Ground state of 6 particles with the Coulomb repulsion 1/r on a ring torus

6 identical classical particles lie on the torus (ρ − 2)² + z² = 1 (ρ is the distance from the z axis). Each of the 15 pairs adds v = 1/r, with r the straight-line distance. Enclose the lowest energy E₀ over all configurations.

Bounds are rounded outwards (lower ones down, upper ones up). Gaps come from the printed bounds.

The tangent in r² at r = 4.65 gives v ≥ 0.32258 − 0.004973r² (rounded outwards). All points lie in a ball of squared radius 9, so Σ_pairs r² ≤ 324, and E₀ ≥ 3.227. A regular 6-gon at ρ = 3 has the distances 3, 5.196, 6. Unrounded, they give v = 0.3333333, 0.1924501, 0.1666667, so E₀ ≤ 3.654701.

The best of 600 numerical descents (point group D6h), with its particles grouped by place on the meridian, and with distances and energies from the unrounded positions:
particles | ρ | z | azimuths φ (°) | nearest r | Σv within
6 | 3 | 0 | 0 60 120 180 240 300 | 3 | 3.654701
The total, verified and rounded up, gives E₀ ≤ 3.654701.

Let K(x, x′) = Σ_m K_m(s, s′) cos m(φ − φ′), s being the place on the meridian. If each K_m is a positive semidefinite form in a few functions of s, then Σ_ij K, with i = j included, is a sum of squares. Subtracting it and sharing the one-body terms among the pairs gives E₀ ≥ 15 min [v − 2K(x, x′) + W(x) + W(x′)] with W = −K(x, x)/5. With functions adapted to the trial configuration above, a semidefinite program picks K at sampled positions, and the minimum is then bounded rigorously on small cells that cover all positions. Its dual, the relaxed optimum, is a pair distribution that no configuration need have. The table gives its (uncertified) particle count and mean z. Gaps are relative to 6a|v′(a)| = 2.00, with a = 3.00 the median nearest distance.
functions for m = 0, 1, … | relaxed optimum | lower bound | gap | seconds
2 1 1 | 6 at ≈0 | 3.511 | 7.2% | 8.7
4 2 1 | 6 at −0.01 | 3.512 | 7.1% | 8.8
5 3 2 1 1 | 6 at ≈0 | 3.654619 | 0.0041% | 8.8

A harmonic costs nothing on a thin ring where its own sum vanishes. On the trial's largest row, the unrounded angles give Σ_ij cos m(φ − φ′) = 0 for m = 1 to 4. Most of the best kernel's gap of 8.2×10⁻⁵ is lost in passing from sampled positions to whole cells.

In all, 3.654619 ≤ E₀ ≤ 3.654701, a gap of 0.0041% against the tangent's 21%.